A rational local energy for a three-term power-law potential in three dimensions

(a) A particle in three dimensions has H = −∇² + V with V = r⁴/4 + r/4 + 10/r² (ħ²/2m = 1). E₀ is its lowest energy with angular momentum ℓ = 1. Bound E₀ by Barta's inequality, with a polynomial factor in the positive function, and by a trial state.
(b) As in (a), with V = r⁴/4 + r/2 + 10/r².
(c) As in (a), with V = r⁴/4 + 9r + 10/r².

Bounds are rounded outwards (lower ones down, upper ones up). Gaps and percentages come from the rounded numbers as printed.

(a) Writing ψ = rYf(r), with Y a spherical harmonic, makes f a radial function in 5 dimensions, with ∇²f = f″ + 4f′/r and weight r⁴.

If f > 0 and U = Hf/f, the energy of any gf is ∫f²(g′² + Ug²) with the same weight, so E₀ ≥ inf U.

Take f = φ = r² e^(−2r). Then
  f′/φ = 2/r − 2
  ∇²f/φ = 4 − 16/r + 10/r²
  U = r⁴/4 + r/4 − 4 + 16/r
  r(U − 31/4) = r⁵/4 + r²/4 − 47r/4 + 16 = (r − 5/3)²(r³/4 + 5r²/6 + 25r/12 + 311/108) + 2(r − 2)² + 5r/81 + 1/972 ≥ 0
so E₀ ≥ 31/4 = 7.75.

Take f = (1 − 2r + 3r²/2)φ with φ = r² e^(−11r/3). It is positive, as 3r²/2 − 2r + 1 = (r − 1)² + r²/2. Then
  f′/φ = −11r²/2 + 40r/3 − 29/3 + 2/r
  ∇²f/φ = 121r²/6 − 836r/9 + 1159/9 − 196/(3r) + 10/r²
  U = (3r⁶/8 − r⁵/2 + r⁴/4 + 3r³/8 − 62r²/3 + 3353r/36 − 1024/9 + 136/(3r))/(1 − 2r + 3r²/2)
  r(3r² − 4r + 2)(U − 44/5) = 3r⁷/4 − r⁶ + r⁵/2 + 3r⁴/4 − 1016r³/15 + 19933r²/90 − 11032r/45 + 272/3 = (r − 1)²[r(r − 5/3)²(3r²/4 + 3r + 26/3) + (803/36)(r − 2)² + 89r/540 + 7/180] + (1/2)(r − 33/20)² + 319/7200 ≥ 0
so E₀ ≥ 44/5 = 8.8.

Upper bound. The mean energy of any trial state is at least E₀. The state f = r² e^(−a²r²/2) has ⟨rⁿ⁺²⟩/⟨rⁿ⟩ = (n + 9)/(2a²) and ⟨r⟩ = 128/(35√π·a), and kinetic energy 23a²/14. So ⟨H⟩ = 23a²/14 + 99/(16a⁴) + 32/(35√π·a) + 20a²/7, which has a minimum near a = 1.19, and a = 6/5 gives E₀ ≤ 414/175 + 6875/2304 + 16/(21√π) + 144/35 < 9.894.

So 8.800 ≤ E₀ ≤ 9.894, a gap of 28% of the height above the bottom of the well (3.90). Numerically (uncertified) E₀ ≈ 9.8403. On the same scale the lower bounds 7.750 and 8.800 miss it by 54% and 27%, and the upper by 1.4%.

(b) Take f = φ = r² e^(−2r). Then
  f′/φ = 2/r − 2
  ∇²f/φ = 4 − 16/r + 10/r²
  U = r⁴/4 + r/2 − 4 + 16/r
  r(U − 33/4) = r⁵/4 + r²/2 − 49r/4 + 16 = r(r − 5/3)²(r²/4 + 5r/6 + 25/12) + (277/54)(r − 487/277)² + 2159/14958 ≥ 0
so E₀ ≥ 33/4 = 8.25.

Take f = (1 − 2r + 5r²/3)φ with φ = r² e^(−11r/3). It is positive, as 5r²/3 − 2r + 1 = (r − 1)² + 2r²/3. Then
  f′/φ = −55r²/9 + 14r − 29/3 + 2/r
  ∇²f/φ = 605r²/27 − 902r/9 + 1201/9 − 196/(3r) + 10/r²
  U = (5r⁶/12 − r⁵/2 + r⁴/4 + 5r³/6 − 632r²/27 + 1813r/18 − 1051/9 + 136/(3r))/(1 − 2r + 5r²/3)
  r(5r² − 6r + 3)(U − 232/25) = 5r⁷/4 − 3r⁶/2 + 3r⁵/4 + 5r⁴/2 − 5248r³/45 + 53677r²/150 − 28363r/75 + 136 = (r − 9/5)²[r(r − 1)²(5r²/4 + 11r/2 + 69/4) + (2439/50)(r − 9/10)² + 3779r/4500 + 19147/15000] + 2(r − 11/8)² + 361r/9375 + 32383/500000 ≥ 0
so E₀ ≥ 232/25 = 9.28.

Upper bound. The state f = r² e^(−a²r²/2) has ⟨rⁿ⁺²⟩/⟨rⁿ⟩ = (n + 9)/(2a²) and ⟨r⟩ = 128/(35√π·a), and kinetic energy 23a²/14. So ⟨H⟩ = 23a²/14 + 99/(16a⁴) + 64/(35√π·a) + 20a²/7, which has a minimum near a = 1.20, and a = 6/5 gives E₀ ≤ 414/175 + 6875/2304 + 32/(21√π) + 144/35 < 10.324.

So 9.280 ≤ E₀ ≤ 10.324, a gap of 27% of the height above the bottom of the well (3.93). Numerically (uncertified) E₀ ≈ 10.2766. On the same scale the lower bounds 8.250 and 9.280 miss it by 52% and 25%, and the upper by 1.2%.

(c) Take f = φ = r² e^(−3r). Then
  f′/φ = 2/r − 3
  ∇²f/φ = 9 − 24/r + 10/r²
  U = r⁴/4 + 9r − 9 + 24/r
  r(U − 65/3) = r⁵/4 + 9r² − 92r/3 + 24 = (r − 4/3)²(r³/4 + 2r²/3 + 4r/3 + 1/6) + (605/54)(r − 16/11)² ≥ 0
so E₀ ≥ 65/3 > 21.666.

Take f = (1 − 5r/2 + 7r²/2)φ with φ = r² e^(−9r/2). It is positive, as 7r²/2 − 5r/2 + 1 = (7/2)(r − 5/14)² + 31/56. Then
  f′/φ = −63r²/4 + 101r/4 − 12 + 2/r
  ∇²f/φ = 567r²/8 − 1917r/8 + 923/4 − 81/r + 10/r²
  U = (7r⁶/8 − 5r⁵/8 + r⁴/4 + 63r³/2 − 747r²/8 + 1989r/8 − 783/4 + 56/r)/(1 − 5r/2 + 7r²/2)
  r(7r² − 5r + 2)(U − 91/4) = 7r⁷/4 − 5r⁶/4 + r⁵/2 + 63r⁴ − 346r³ + 611r² − 437r + 112 = (r − 3/2)²[(7/4)r³(r + 8/7)² + (r − 3/4)²(10280r/1701 + 49912/567) + 299r/378 + 11/42] + 907r⁵/3888 + 2r⁴/81 ≥ 0
so E₀ ≥ 91/4 = 22.75.

Upper bound. The state f = r² e^(−a²r²/2) has ⟨rⁿ⁺²⟩/⟨rⁿ⟩ = (n + 9)/(2a²) and ⟨r⟩ = 128/(35√π·a), and kinetic energy 23a²/14. So ⟨H⟩ = 23a²/14 + 99/(16a⁴) + 1152/(35√π·a) + 20a²/7, which has a minimum near a = 1.44, and a = 29/20 gives E₀ ≤ 19343/5600 + 990000/707281 + 4608/(203√π) + 841/140 < 23.668.

So 22.750 ≤ E₀ ≤ 23.668, a gap of 17% of the height above the bottom of the well (5.41). Numerically (uncertified) E₀ ≈ 23.6646. On the same scale the lower bounds 21.666 and 22.750 miss it by 37% and 17%, and the upper by 0.063%.